Mean-field theory and entanglement in the XYZ model on an open chain of four sites

Each site has a spin ½ with Pauli matrices X, Y, Z, and a string is a product of these. Is the lowest energy of a product of single-site states also a lower bound on the lowest eigenvalue E₀?
  (a) H = 3X₁X₂ − 3X₂X₃ + 3X₃X₄ + Y₁Y₂ + Y₂Y₃ + Y₃Y₄ + 2Z₁Z₂ + 3Z₂Z₃ + 2Z₃Z₄
  (b) H = X₁X₂ + 3X₂X₃ + X₃X₄ + Y₁Y₂ − Y₂Y₃ + Y₃Y₄ + 4Z₁Z₂ + Z₂Z₃ + Z₃Z₄

Bounds are rounded outwards (lower ones down, upper ones up). Percentages come from the rounded numbers as printed.

(a) Such a product, with Bloch vectors (xᵢ, yᵢ, zᵢ), has the energy E = 3x₁x₂ − 3x₂x₃ + 3x₃x₄ + y₁y₂ + y₂y₃ + y₃y₄ + 2z₁z₂ + 3z₂z₃ + 2z₃z₄. Each vector has length at most 1, so with one Lagrange multiplier for each site,
  L = 3(x₁² + y₁² + z₁²) + 6(x₂² + y₂² + z₂²) + 6(x₃² + y₃² + z₃²) + 3(x₄² + y₄² + z₄²) ≤ 18,
and completing the squares gives
  2E + L = 3(x₁ + x₂)² + 3(x₂ − x₃)² + 3(x₃ + x₄)² + (1/3)(3y₁ + y₂)² + (1/3)(y₃ + 3y₄)² + (1/3)(3z₁ + 2z₂)² + (1/3)(2z₃ + 3z₄)² + (1/42)(14z₂ + 9z₃)² + (115/42)z₃² + (1/51)(17y₂ + 3y₃)² + (280/51)y₃².
So every product of single-site states, and every mixture of them, has E ≥ −9.

Now allow entanglement, and take these blocks side by side (unnormalized, with Z = 1 on ↑):
  |↑↓⟩ − |↓↑⟩ on sites 1 and 2, with ⟨X₂⟩ = ⟨Y₂⟩ = ⟨Z₂⟩ = 0, ⟨X₁X₂⟩ = ⟨Y₁Y₂⟩ = ⟨Z₁Z₂⟩ = −1
  |↑↓⟩ − |↓↑⟩ on sites 3 and 4, with ⟨X₃⟩ = ⟨Y₃⟩ = ⟨Z₃⟩ = 0, ⟨X₃X₄⟩ = ⟨Y₃Y₄⟩ = ⟨Z₃Z₄⟩ = −1
A term's mean is the product of its parts' means in the blocks. This gives ⟨H⟩ = 3·(−1) + 3·(−1) − 1 − 1 + 2·(−1) + 2·(−1) = −12. That is 33% deeper than the bound on products. So mean-field theory gives no lower bound, and every ground state is entangled.

On any set of mutually anticommuting strings P, Σ⟨P⟩² ≤ 1, because the operator Σ⟨P⟩P has the mean Σ⟨P⟩² and squares to that same number. These inequalities can be added with weights. The weighted sets
  2 × {X₂X₃, Z₁Z₂}
  1 × {X₂X₃, Y₁Y₂}
  3 × {X₁X₂, Z₂Z₃}
  2 × {X₃X₄, Z₂Z₃}
  1 × {X₃X₄, Y₂Y₃}
  1 × {X₂X₃, Z₃Z₄}
  1 × {Y₂Y₃, Z₃Z₄}
  1 × {X₂X₃, Y₃Y₄}
add up to 3⟨X₁X₂⟩² + 5⟨X₂X₃⟩² + 3⟨X₃X₄⟩² + ⟨Y₁Y₂⟩² + 2⟨Y₂Y₃⟩² + ⟨Y₃Y₄⟩² + 2⟨Z₁Z₂⟩² + 5⟨Z₂Z₃⟩² + 2⟨Z₃Z₄⟩² ≤ 12. By Cauchy–Schwarz, with each squared coupling divided by its coefficient in that sum,
  ⟨H⟩² ≤ 12·(9/3 + 9/5 + 9/3 + 1 + 1/2 + 1 + 4/2 + 9/5 + 4/2) = 966/5,
so all states have ⟨H⟩ ≥ −13.8997.

Hence −13.8997 ≤ E₀ ≤ −12, a gap of 16% of the trial energy's depth below the spectrum's mean (at 0). Numerically (uncertified) E₀ ≈ −13.1363, so the upper bound has 60% of the slack.

(b) Here E = x₁x₂ + 3x₂x₃ + x₃x₄ + y₁y₂ − y₂y₃ + y₃y₄ + 4z₁z₂ + z₂z₃ + z₃z₄. With
  L = 4(x₁² + y₁² + z₁²) + 6(x₂² + y₂² + z₂²) + 3(x₃² + y₃² + z₃²) + (x₄² + y₄² + z₄²) ≤ 14,
we have
  2E + L = (x₃ + x₄)² + (y₃ + y₄)² + 4(z₁ + z₂)² + (z₃ + z₄)² + (1/2)(3x₂ + 2x₃)² + (1/2)(−y₂ + 2y₃)² + (1/2)(2z₂ + z₃)² + (3/2)z₃² + (1/6)(2x₁ + 3x₂)² + (10/3)x₁² + (1/4)(4y₁ + y₂)² + (21/4)y₂².
So every product of single-site states has E ≥ −7.

Now allow entanglement, and start from the state with X₁X₂ = Z₁Z₂ = Z₃Z₄ = Y₃Y₄ = −1. With c = cos θ and s = sin θ, U = exp(iθG/2) has U†PU = cP + i·sPG if P anticommutes with G. Apply U for
  G = Z₁Y₂X₃, c₁ = 12/13, s₁ = −5/13
Only products of the fixed strings have nonzero means in the starting state, so ⟨X₁X₂⟩ = ⟨X₃X₄⟩ = −1, ⟨X₂X₃⟩ = s₁ = −5/13, ⟨Y₁Y₂⟩ = ⟨Y₃Y₄⟩ = ⟨Z₁Z₂⟩ = ⟨Z₃Z₄⟩ = −c₁ = −12/13, ⟨Y₂Y₃⟩ = ⟨Z₂Z₃⟩ = 0. This gives ⟨H⟩ = −1 + 3·(−5/13) − 1 − 12/13 − 12/13 + 4·(−12/13) − 12/13 = −125/13 ≤ −9.6153. That is 37% deeper than the bound on products, so the ground state is entangled.

The weighted sets
  4 × {X₂X₃, Z₁Z₂}
  1 × {X₂X₃, Y₁Y₂}
  1 × {X₁X₂, Z₂Z₃}
  1 × {X₃X₄, Y₂Y₃}
  1 × {Y₂Y₃, Z₃Z₄}
  1 × {Y₃Y₄, Z₂Z₃}
add up to ⟨X₁X₂⟩² + 5⟨X₂X₃⟩² + ⟨X₃X₄⟩² + ⟨Y₁Y₂⟩² + 2⟨Y₂Y₃⟩² + ⟨Y₃Y₄⟩² + 4⟨Z₁Z₂⟩² + 2⟨Z₂Z₃⟩² + ⟨Z₃Z₄⟩² ≤ 9. By Cauchy–Schwarz,
  ⟨H⟩² ≤ 9·(1 + 9/5 + 1 + 1 + 1/2 + 1 + 16/4 + 1/2 + 1) = 531/5,
so all states have ⟨H⟩ ≥ −10.3054.

Hence −10.3054 ≤ E₀ ≤ −9.6153, a gap of 7.2% of the trial energy's depth below the spectrum's mean (at 0). Numerically E₀ ≈ −9.7056, so the lower bound has 87% of the slack.